Lowest level of a crossing of two quantum wells with 500 meV barriers

In this cross-section the outer rectangles reach to infinity. The inner column is 4 nm wide, and the inner row is 6 nm high.

 1  [2]  3
[4] [5] [6]
 7  [8]  9

Brackets mark the well material, with V = 0 and effective mass m = 0.04. Elsewhere V = 500 meV and m = 0.08. Bound the lowest level E of −∇·c∇ + V in the plane, where c = (38.1/m) meV·nm², and its binding energy below the continuum of the quantum wells. Then bound the probabilities of some well-occupied rectangles.

Bounds, including those on the binding energy and probabilities, are rounded outwards (lower ones down, upper ones up). Gaps, binding energies and the probabilities' ranges come from the printed bounds.

In meV and nm, c = 952.5 in the well and 476.3 outside. Motion along any one column or row costs at least that line's one-dimensional lowest level ε.

line | well widths | ε ≥
column 1, 4, 7 | 6 nm | 97.8
column 2, 5, 8 | unbounded | 0
column 3, 6, 9 | 6 nm | 97.8
row 1, 2, 3 | 4 nm | 156
row 4, 5, 6 | unbounded | 0
row 7, 8, 9 | 4 nm | 156

The outermost lines put the continuum's edge between 97.868 and 97.869. With ε as the potential along the other axis, and the smaller c throughout, the adiabatic bound is E ≥ 57.6 by columns and 49.8 by rows. Hard walls around a 6 nm strip give E ≤ 952.5×π²/36 ≤ 261.2, too high to show binding.

Hersch's method gives each shared border its own number p, and adds p∫ψ² over that border to the energy on one side and −p∫ψ² on the other, which changes nothing in total. Each rectangle then separates into intervals with these Robin coefficients at their ends (c∂ψ/∂n + pψ = 0), and E is at least the lowest rectangle's level. The table gives each interval's two coefficients and its ground state, with rounded constants and coordinates measured within the rectangle, and adds up the exact levels, each rounded down.

rectangle | x ends: ground state | y ends: ground state | level ≥
1 | (open, −250): exp(0.525x) | (−370, open): exp(−0.777y) | 500 − 131.3 − 287.5 = 81.2
2 | (250, 250): cos(0.333x − 0.67) | (−150, open): exp(−0.157y) | 105.8 − 23.7 = 82.1
3 | (−250, open): exp(−0.525x) | (−370, open): exp(−0.777y) | 500 − 131.3 − 287.5 = 81.2
4 | (open, −80): exp(0.0840x) | (370, 370): cos(0.303y − 0.91) | −6.8 + 87.3 = 80.5
5 | (80, 80): cos(0.199x − 0.40) | (150, 150): cos(0.213y − 0.64) | 37.8 + 43.0 = 80.8
6 | (−80, open): exp(−0.0840x) | (370, 370): cos(0.303y − 0.91) | −6.8 + 87.3 = 80.5
7 | (open, −250): exp(0.525x) | (open, −370): exp(0.777y) | 500 − 131.3 − 287.5 = 81.2
8 | (250, 250): cos(0.333x − 0.67) | (open, −150): exp(0.157y) | 105.8 − 23.7 = 82.1
9 | (−250, open): exp(−0.525x) | (open, −370): exp(0.777y) | 500 − 131.3 − 287.5 = 81.2

Hence E ≥ 80.5, set by rectangles 4 and 6. Subdividing tightens this. Each row below uses the optimal p on its grid for the lower bound, and Rayleigh–Ritz with piecewise biquadratic functions for the upper one. Those end in exponential tails.

parts per inner side | per open side | numbers p | lower | upper | gap/binding | time
1 | 1 | 12 | 81.0 | 108.7 | 288% | 7 ms
2 | 2 | 60 | 87.19 | 89.13 | 20% | 10 ms
4 | 4 | 264 | 87.87 | 88.31 | 4.6% | 30 ms
8 | 8 | 1104 | 88.13 | 88.25 | 1.2% | 0.1 s
16 | 17 | 4900 | 88.212 | 88.240 | 0.29% | 0.8 s

It binds by 9.628 to 9.657 meV (the table divides by the first), where the adiabatic bound allows 40.3 and the certificate 17.4.

Add a potential ±v where the ground state has probability P. As a trial state it gives E(±v) ≤ E ± vP, so with E ≤ 88.240, Hersch's lower bounds on E(+v) and E(−v) confine P.

place | v | E(+v) ≥ | E(−v) ≥ | proved range of P | best trial state
4 | 5 | 89.456 | 86.554 | 24.3% to 33.8% | 28.8%
5 | 5 | 89.362 | 86.849 | 22.4% to 27.9% | 25.1%
2 | 5 | 88.401 | 87.855 | 3.2% to 7.7% | 5.4%
the barrier | 5 | 88.454 | 87.815 | 4.2% to 8.5% | 6.4%